Exactly solvable pieces for the spin-5/2 Heisenberg model on an eight-coordinated hexagonal net, J = (1, 2/3)

Spins 5/2 sit on an infinite eight-coordinated hexagonal net. Its 3D cell has six sites (A1 to A6), and A2(0,0,1) is A2 shifted by (0,0,1) cells. Each cell's 24 bonds form two symmetry classes:
class 1, J₁ = 1: A1–A2, A1–A2(0,0,1), A1–A2(1,1,0), A1–A2(1,1,1), A3–A4, A3–A4(1,0,0), A3–A4(0,0,−1), A3–A4(1,0,−1), A5–A6, A5–A6(0,−1,0), A5–A6(0,0,1), A5–A6(0,−1,1) (making sheets)
class 2, J₂ = 2/3: A1–A4, A1–A4(1,2,0), A1–A5, A1–A5(−1,1,0), A2–A3, A2–A3(−1,1,0), A2–A6, A2–A6(−2,−1,0), A3–A6, A3–A6(−1,−2,0), A4–A5, A4–A5(−2,−1,0) (making sheets)
H = Σ J Sᵢ·Sⱼ counts each bond once, with ħ = 1. Bound the ground-state energy per site, e.

Decimal bounds are rounded outwards (lower ones down, upper ones up). Gaps and percentages come from the printed numbers.

Let cₖ be the mean of ⟨S·S⟩ over class k. The classes have 2 and 2 bonds per site, so e = 2c₁ + (4/3)c₂. An operator inequality on a small piece, averaged over its symmetry copies, constrains c₁ and c₂ in any state. Minimizing e under such constraints gives a lower bound. A piece's sites are numbered as listed, and a sum of spins shares its letter with its quantum number.

Single bonds allow −35/4 ≤ c₁, c₂ ≤ 25/4, so e ≥ −175/6, with the optimum c = (−35/4, −35/4).

Stars.
(a) On the four-arm star {A1, A2, A2(0,0,1), A2(1,1,0), A2(1,1,1)}, K = S₂+S₃+S₄+S₅ and T = S₁+K give S₁·K = (1/2)T(T+1) − (1/2)K(K+1) − 35/8, with minimum −55/2 at (K, T) = (10, 15/2) (next −25 at (9, 13/2), then −45/2 at (8, 11/2)). Its four bonds of class 1 give 4c₁ ≥ −55/2, which the last optimum's −35 violates.
(b) On the eight-arm star {A1, A2, A4, A5, A2(0,0,1), A2(1,1,0), A5(−1,1,0), A2(1,1,1), A4(1,2,0)}, K = S₂+…+S₉ and T = S₁+K give S₁·K = (1/2)T(T+1) − (1/2)K(K+1) − 35/8, with minimum −105/2 at (K, T) = (20, 35/2) (next −50 at (19, 33/2), then −95/2 at (18, 31/2)). Its bonds 1–2, 1–5, 1–6, 1–8 (class 1) and 1–3, 1–4, 1–7, 1–9 (class 2) give 4c₁ + 4c₂ ≥ −105/2, which the last optimum's −70 violates.
By (a) and (b), e = (1/6)(4c₁) + (1/3)(4c₁ + 4c₂) ≥ −55/12 − 35/2 = −265/12, now at c = (−55/8, −25/4).

Simplices.
(c) On the triangle {A1, A4, A5}, T = S₁+S₂+S₃ gives S₁·S₂ + S₁·S₃ + S₂·S₃ = (1/2)T(T+1) − 105/8, with minimum −51/4 at T = 1/2 (next −45/4 at 3/2, then −35/4 at 5/2). Its three bonds of class 2 give 3c₂ ≥ −51/4, which the last optimum's −75/4 violates.
By (a) and (c), e = (1/2)(4c₁) + (4/9)(3c₂) ≥ −55/4 − 17/3 = −233/12, now at c = (−55/8, −17/4).

Complete multipartite pieces.
(d) On the square {A1, A3, A2, A4} (opposite corners first), K = S₁+S₂, L = S₃+S₄ and T = K+L give K·L = (1/2)T(T+1) − (1/2)L(L+1) − (1/2)K(K+1), with minimum −30 at (K, L, T) = (5, 5, 0) (next −29 at (5, 5, 1)). Its bonds 1–3, 2–4 (class 1) and 1–4, 2–3 (class 2) give 2c₁ + 2c₂ ≥ −30, which the last optimum's −89/4 satisfies.
They gain nothing, as c = (−55/8, −17/4) still satisfies both inequalities kept for these pieces. The other is 4c₁ ≥ −30, from equal weights on the square {A1, A1(0,0,1), A2(0,0,1), A2(1,1,1)} (opposite corners first).

Pieces with weighted inner bonds.
(e) On the 9-site piece {A1, A2, A2(0,0,1), A2(1,1,0), A2(1,1,1), A4, A5, A5(−1,1,0), A4(1,2,0)}, K = S₆+S₇, L = S₈+S₉, M = S₂+S₃+S₄+S₅+K+L and T = S₁+M give 6S₁·M + 5S₈·S₉ + 5S₆·S₇ = 3T(T+1) − 3M(M+1) + (5/2)L(L+1) + (5/2)K(K+1) − 455/4, with minimum −565/2 at (K, L, M, T) = (2, 2, 14, 23/2), (2, 3, 15, 25/2) and (3, 3, 16, 27/2) (next −555/2), up to swapping like groups of sites. Its bonds 1–2, 1–3, 1–4, 1–5 (class 1) and 1–6, 1–7, 1–8, 1–9, 6–7, 8–9 (class 2), counted with their weights, give 24c₁ + 34c₂ ≥ −565/2, which the last optimum's −619/2 violates.
By (a) and (e), e = (9/34)(4c₁) + (2/51)(24c₁ + 34c₂) ≥ −495/68 − 565/51 = −3745/204, now at c = (−55/8, −235/68).

Trial states give upper bounds.
Point the spins in a plane, with A1 at 0°, A2 at 180°, A3 at 60°, A4 at 240°, A5 at 120°, A6 at 300° in every cell. Then c₁ = (25/4)cos 180° and c₂ = (25/4)cos 120°, so e ≤ −50/3 < −16.6666.
Put A2, A4 and A6 down and A1, A3 and A5 up in every cell. Then 12 of 12 and 8 of 12 bonds are antiparallel, so c = (−25/4, −25/12) and e ≤ −275/18 < −15.2777.
On each antiparallel bond, with i up and j down, now apply exp(−2iθ SˣᵢSʸⱼ), and write s = sin θ, u = cos θ. These gates commute, and a partner of spin S shortens a site's mean spin by u^(2S). Summing 2S over a site's partners gives m = 30 (A1, A2, A5, A6) and 40 (A3, A4). With g = uᵐ⁻¹, a gated bond's ⟨S·S⟩ is multiplied by gᵢgⱼ + s(gᵢ + gⱼ), and any other's by u^(2S) for each partner that its ends don't share:
  c₁ = −(25/6)u⁵⁸ − (25/12)u⁷⁸ − (25/3)su²⁹ − (25/6)su³⁹
  c₂ = (25/12)u⁵⁰ − (25/6)u⁶⁸ − (25/6)su²⁹ − (25/6)su³⁹
At s = 0.03, c ≈ (−6.44030, −2.25028) and e ≤ −15.8809.

Each row keeps the pieces above it, except in the last column. Gaps run from the exact fractions above to the −50/3 of the coplanar state, relative to its magnitude.
pieces added | inequalities kept for these pieces (the strongest for each left side) | e ≥ | gap | e ≥ from these and single bonds
single bonds | 4 | −29.1667 | 75% | −29.1667
stars | 7 | −22.0834 | 33% | −22.0834
simplices | 1 | −19.4167 | 17% | −23.1667
complete multipartite pieces | 2 | −19.4167 | 17% | −25.0000
pieces with weighted inner bonds | 31 | −18.3579 | 10% | −20.2778
The last column also rests on:
  32c₁ + 42c₂ ≥ −735/2, from weights 8 (1–2, 1–3, 1–4, 1–5, 1–6, 1–7, 1–8, 1–9) and 5 (6–7, 8–9) on the 9-site piece {A1, A2, A2(0,0,1), A2(1,1,0), A2(1,1,1), A4, A5, A5(−1,1,0), A4(1,2,0)}
  for simplices, e = 2c₁ + (4/9)(3c₂) ≥ −35/2 − 17/3 = −139/6
  for complete multipartite pieces, e = (2/3)(2c₁ + 2c₂) + (1/6)(4c₁) ≥ −20 − 5 = −25
  for pieces with weighted inner bonds, e = (62/63)c₁ + (2/63)(32c₁ + 42c₂) ≥ −155/18 − 35/3 = −365/18
Of the inequalities kept in all rows together, 34 aren't printed above, as no bound in the table needs them.

So −18.3579 ≤ e ≤ −16.6666. The coplanar state, with c = (−25/4, −25/8), leaves slack 5/2 in (a) and 105/4 in (e). Multiplied by 9/34 and 2/51, that is 39% and 61% of the gap of 115/68. With e ≤ −50/3, single bonds and the lettered inequalities force −6.875 ≤ c₁ ≤ −5.500; −4.250 ≤ c₂ ≤ −2.187.

Varying J₂ alone also uses:
  34c₂ ≥ −265/2, from weights 6 (1–2, 1–3, 1–4, 1–5) and 5 (2–3, 4–5) on the bow tie {A1, A4, A5, A5(−1,1,0), A4(1,2,0)}
The bound is then a broken line:
J₂ | optimal c | e ≥
0 to 17/12 | (−55/8, −235/68) | −55/4 − (235/34)J₂
17/12 to 2 | (−25/4, −265/68) | −25/2 − (265/34)J₂